Ground-state bootstrap of a circuit of five Josephson junctions on three islands

Superconducting islands 1, 2 and 3 and the ground, 0, are joined by the junctions 1–0, 1–2 (flux phase π), 1–3, 2–0 and 2–3 (flux phase π). A junction of the default area, 1, has capacitance C and Josephson energy 0.5, in units of e²/2C. A further capacitance 0.5C joins 2–0. H = 4nᵀc⁻¹n + V, where c is the capacitance matrix in units of C, nⱼ = −i ∂/∂φⱼ counts Cooper pairs, with no cut-off, and
  V = −0.5 cos φ₁ − 0.5 cos φ₂ − 0.5 cos(φ₁ − φ₃) + 0.5 cos(φ₁ − φ₂) + 0.5 cos(φ₂ − φ₃).
Bound the ground energy E₀ on both sides.

Bounds, including derived ones, are rounded outwards (lower ones down, upper ones up). Gaps and growth factors come from the printed numbers.

Here c = [3, −1, −1; −1, 3.5, −1; −1, −1, 2], so the charging energy is (48n₁² + 48n₁n₂ + 72n₁n₃ + 40n₂² + 64n₂n₃ + 76n₃²)/21. The ground state is invariant under (φ₁, φ₂, φ₃) → (−φ₁, −φ₂, −φ₃). For an angle θ, write i[H, θ] = 2κm with [θ, m] = i, and V′ = i[m, V]. The stationarity of m sin tθ is the recursion 2κt⟨m cos tθ m⟩ = ⟨V′ sin tθ⟩ − ½κt³⟨cos tθ⟩. For instance, at t = 1:
  θ = φ₁: κ = 16/7, m = n₁ + 0.5n₂ + 0.75n₃, V′ = 0.5 sin φ₁ + 0.25 sin φ₂ + 0.125 sin(φ₁ − φ₃) − 0.25 sin(φ₁ − φ₂) + 0.125 sin(φ₂ − φ₃)
    ⟨m cos θ m⟩ = (28 − 128⟨cos φ₁⟩ − 14⟨cos φ₂⟩ + 7⟨cos φ₃⟩ − 28⟨cos 2φ₁⟩ − 14⟨cos(φ₁ + φ₂)⟩ + 14⟨cos(φ₁ − φ₂)⟩ − 7⟨cos(2φ₁ − φ₃)⟩ + 14⟨cos(2φ₁ − φ₂)⟩ − 7⟨cos(φ₁ + φ₂ − φ₃)⟩ + 7⟨cos(φ₁ − φ₂ + φ₃)⟩)/512
  θ = φ₁ − φ₃: κ = 52/21, m = (3n₁ − 2n₂ − 10n₃)/13, V′ = (3 sin φ₁ − 2 sin φ₂ + 13 sin(φ₁ − φ₃) − 5 sin(φ₁ − φ₂) − 8 sin(φ₂ − φ₃))/26
    ⟨m cos θ m⟩ = (273 + 63⟨cos φ₃⟩ − 1352⟨cos(φ₁ − φ₃)⟩ − 168⟨cos(φ₁ − φ₂)⟩ − 105⟨cos(φ₂ − φ₃)⟩ − 63⟨cos(2φ₁ − φ₃)⟩ + 42⟨cos(φ₁ + φ₂ − φ₃)⟩ − 42⟨cos(φ₁ − φ₂ − φ₃)⟩ − 273⟨cos(2φ₁ − 2φ₃)⟩ + 105⟨cos(2φ₁ − φ₂ − φ₃)⟩ + 168⟨cos(φ₁ + φ₂ − 2φ₃)⟩)/5408

For a real periodic F, H is the local energy ε = (H exp F)/exp F plus a positive form in the operators ∂ⱼ − ∂ⱼF. Take
  F = 0.17 cos φ₁ + 0.18 cos φ₂ + 0.18 cos(φ₁ − φ₃) − 0.22 cos(φ₁ − φ₂) − 0.18 cos(φ₂ − φ₃)
  ∂₁F = −0.17 sin φ₁ − 0.18 sin(φ₁ − φ₃) + 0.22 sin(φ₁ − φ₂)
  ∂₂F = −0.18 sin φ₂ − 0.22 sin(φ₁ − φ₂) + 0.18 sin(φ₂ − φ₃)
  ∂₃F = 0.18 sin(φ₁ − φ₃) − 0.18 sin(φ₂ − φ₃)
  ε = (−4993 − 2133 cos φ₁ − 3003 cos φ₂ − 135 cos φ₃ + 867 cos 2φ₁ + 918 cos(φ₁ + φ₂) − 2415 cos(φ₁ − φ₃) + 2503 cos(φ₁ − φ₂) + 810 cos 2φ₂ + 2415 cos(φ₂ − φ₃) + 459 cos(2φ₁ − φ₃) − 1122 cos(2φ₁ − φ₂) + 135 cos(φ₁ + φ₂ − φ₃) − 459 cos(φ₁ − φ₂ + φ₃) + 324 cos(φ₁ − φ₂ − φ₃) − 792 cos(φ₁ − 2φ₂) − 324 cos(2φ₂ − φ₃) + 1053 cos(2φ₁ − 2φ₃) − 990 cos(2φ₁ − φ₂ − φ₃) + 1210 cos(2φ₁ − 2φ₂) − 1296 cos(φ₁ + φ₂ − 2φ₃) + 990 cos(φ₁ − 2φ₂ + φ₃) + 1053 cos(2φ₂ − 2φ₃))/26250
A sum of squares proves ε ≥ −0.43, so E₀ ≥ −0.43.

At level L, an operator O combines products of up to L of V's exponentials, and of up to L − 1 with one nⱼ. Every state has ⟨O†O⟩ ≥ 0, and the ground state is stationary and has ⟨O†[H, O]⟩ ≥ 0 too. The least and greatest ⟨H⟩ that they allow bound E₀, by exactly checked semidefinite duals. The gap is from the lower bound to the best trial energy, relative to the energy gained from V, −E₀ ≈ 0.268.

L | operators | lower, from ⟨O†O⟩ alone | lower | upper | gap | seconds
1 | 14 | −0.447 | −0.312 | none | 0.17 | 0.1
2 | 78 | −0.2723 | −0.26773 | 0.944 | 7.1×10⁻⁴ | 18

Trial states give E₀ ≤ −0.095 (a product state) and E₀ ≤ −0.26754 (all |nⱼ| ≤ 9). The bootstrap's upper bound can't pass about 0.40, the ground energy with n shifted by (0, 0, 0.5), whose commutators are the same. With constraints left out at level 2:

restriction | lower | distance from the best trial energy grows by
no product of two exponentials | −0.2753 | ×41
no new operator uses φ₁ − φ₃ | −0.2757 | ×43
no new operator uses φ₂ | −0.2704 | ×15

The constraints bound other means too. The last two columns are uncertified.

mean of | certified at level 2, with ⟨H⟩ ≤ the trial energy | an optimum of ⟨O†O⟩ ≥ 0 at level 1 | product state
cos φ₁ | [0.1224, 0.1282] | 0.17 | 0.17
cos(φ₁ − φ₂) | [−0.251, −0.239] | −0.36 | 0.035
cos(φ₁ − φ₃) | [0.2394, 0.2480] | 0.38 | −0.0010
cos φ₂ | [0.1595, 0.1663] | 0.22 | 0.21

O = 0.5 sin φ₁ − sin φ₂ − 0.2 sin(φ₁ − φ₃) + 0.9 sin(φ₁ − φ₂) − 0.2 sin(φ₂ − φ₃) has zero mean, ⟨O[H, O]⟩ ≤ 2.467 and ⟨O²⟩ ≥ 1.507, so E₁ − E₀ ≤ 1.638 (diagonalization gives 1.579). With a flux phase of 0 on junction 2–3 instead, level 2 and a trial state put E₀ in [−0.22129, −0.22114], higher by at least 0.0462. Second-order perturbation theory gives −0.2869, which is provably too low.